Is Seidl's plan optimal for four particles with a Lorentzian repulsion?

On a continuous line, the unit cells from x = 0 to 12 have constant densities ρ = A 0.25, B 0.3, C 0.4, D 0.5, E 0.6, F 0.5, G 0.4, H 0.3, J 0.25, K 0.2, L 0.15, M 0.15. Pairs at distance d repel with w = 4/(d² + 4). V is the least mean repulsion of any plan, a joint distribution of the 4 positions with density ρ.

Bounds on V are rounded outwards (lower ones down, upper ones up), and percentages come from the printed numbers. Numbers after “at least” are rounded down, and those after “within” up.

With ∫xρ = 20.95 and ∫x²ρ ≈ 143.233, the mean d² of a pair is at most (2/3)(143.233 − 438.903/4) ≈ 22.34, which would need a fixed centre of mass. As w is falling and convex in d², V ≥ 0.911.

The running totals of ρ are 0.25, 0.55, 0.95, 1.45, 2.05, 2.55, 2.95, 3.25, 3.5, 3.7, 3.85, 4. Seidl's plan puts particles where they reach t, t + 1, t + 2 and t + 3, for t uniform in (0, 1), moving linearly through
t | positions | repulsion, at the unrounded positions
0 | 0, 3.1, 4.92, 7.17 | 1.692
0.05 | 0.2, 3.2, 5, 7.33 | 1.694
0.25 | 1, 3.6, 5.4, 8 | 1.714
0.45 | 1.67, 4, 5.8, 8.8 | 1.694
0.5 | 1.83, 4.08, 5.9, 9 | 1.692
0.55 | 2, 4.17, 6, 9.25 | 1.683
0.7 | 2.38, 4.42, 6.38, 10 | 1.612
0.85 | 2.75, 4.67, 6.75, 11 | 1.528
0.95 | 3, 4.83, 7, 11.67 | 1.488
1 | 3.1, 4.92, 7.17, 12 | 1.452
Integrating over t gives V ≤ 1.64049. The plan would be optimal if w were convex in d, but w is concave below d ≈ 1.15. The tangent at d = 2 stays under w down to 0, and using it on that stretch makes w convex and gives V ≥ 1.63883. The two differ because neighbours come within 1.80.

A plan on cell centres becomes a continuous one, with the same distances, when all particles slide together across their cells. This one gives V ≤ 1.683:
probability | cells | d | repulsion, rounded
0.2 | ADFH | 3, 5, 7, 2, 4, 2 | 0.308 + 0.138 + 0.075 + 0.500 + 0.200 + 0.500 = 1.721
0.05 | ADFJ | 3, 5, 8, 2, 5, 3 | 0.308 + 0.138 + 0.059 + 0.500 + 0.138 + 0.308 = 1.451
0.2 | BDFJ | 2, 4, 7, 2, 5, 3 | 0.500 + 0.200 + 0.075 + 0.500 + 0.138 + 0.308 = 1.721
0.05 | BEEH | 3, 3, 6, 0, 3, 3 | 0.308 + 0.308 + 0.100 + 1.000 + 0.308 + 0.308 = 2.332
0.05 | BEFK | 3, 4, 8, 1, 5, 4 | 0.308 + 0.200 + 0.059 + 0.800 + 0.138 + 0.200 = 1.705
0.15 | CEGK | 2, 4, 7, 2, 5, 3 | 0.500 + 0.200 + 0.075 + 0.500 + 0.138 + 0.308 = 1.721
0.15 | CEGL | 2, 4, 8, 2, 6, 4 | 0.500 + 0.200 + 0.059 + 0.500 + 0.100 + 0.200 = 1.559
0.1 | CEGM | 2, 4, 9, 2, 7, 5 | 0.500 + 0.200 + 0.047 + 0.500 + 0.075 + 0.138 = 1.460
0.05 | DEHM | 1, 4, 8, 3, 7, 4 | 0.800 + 0.200 + 0.059 + 0.308 + 0.075 + 0.200 = 1.642

For a lower bound, take any plan and round each coordinate up or down at random, independently and without bias, to a mesh of spacing h. That adds a variance of h²/6 on average, so if w″ ≤ κ the repulsion rises by at most κh²/6 for each pair, or κh² in all. Here w″ peaks at d² = 4, and κ = 0.125 suffices. Whatever the plan, each cell's weight goes equally to its ends, giving node occupations m. So for any potential u on the nodes, the rounded plan costs at least the mesh bound, Σmu + min(repulsion − Σu), minimized over all their configurations. For h = 1, with an optimal u rounded:
x = 0, 1, 2, 3, 4, 5, 6, 7, 8, 9, 10, 11, 12: m = 0.125, 0.275, 0.35, 0.45, 0.55, 0.55, 0.45, 0.35, 0.275, 0.225, 0.175, 0.15, 0.075; u = 0.261, 0.532, 0.803, 1.227, 1.397, 1.327, 1.157, 0.965, 0.694, 0.423, 0.261, 0.098, 0
Rounded down, Σmu is 3.7151 and the minimum is −2.0592, with particles at 2, 4, 6 and 10.

Finer meshes, with upper bounds from sliding plans across cells of side h (the best of which stands for V in gap/V), give
h | nodes | mesh bound | κh², rounded up | V ≥ | V ≤ | gap/V | time
1 | 13 | 1.655 | 0.125 | 1.530 | 1.683 | 9.3% | 0.02 s
1/2 | 25 | 1.645 | 0.032 | 1.613 | 1.654 | 2.5% | 0.04 s
1/4 | 49 | 1.6416 | 0.0079 | 1.6337 | 1.6439 | 0.62% | 0.2 s
1/8 | 97 | 1.64083 | 0.00196 | 1.63887 | 1.64133 | 0.15% | 2 s

The best of these bounds are 1.63887 ≤ V ≤ 1.64049, so Seidl's plan is within 0.099%, but not proved optimal. Changing the range in w = s/(d² + s), and taking the better of the mesh h = 1/8 and the bounds from Seidl's plan:
s | V ≥ | V ≤ | Seidl's plan | which is
0.25 | 0.1673 | 0.1674 | 0.1674 | optimal, as the tangent at d = 0.5 leaves w unchanged at all its distances
1 | 0.5886 | 0.5887 | 0.5887 | optimal, as the tangent at d = 1 leaves w unchanged at all its distances
9 | 2.55085 | 2.55170 | 2.55170 | within 0.034%, but not proved optimal
36 | 4.1559 | 4.1567 | 4.1876 | too high by at least 0.74%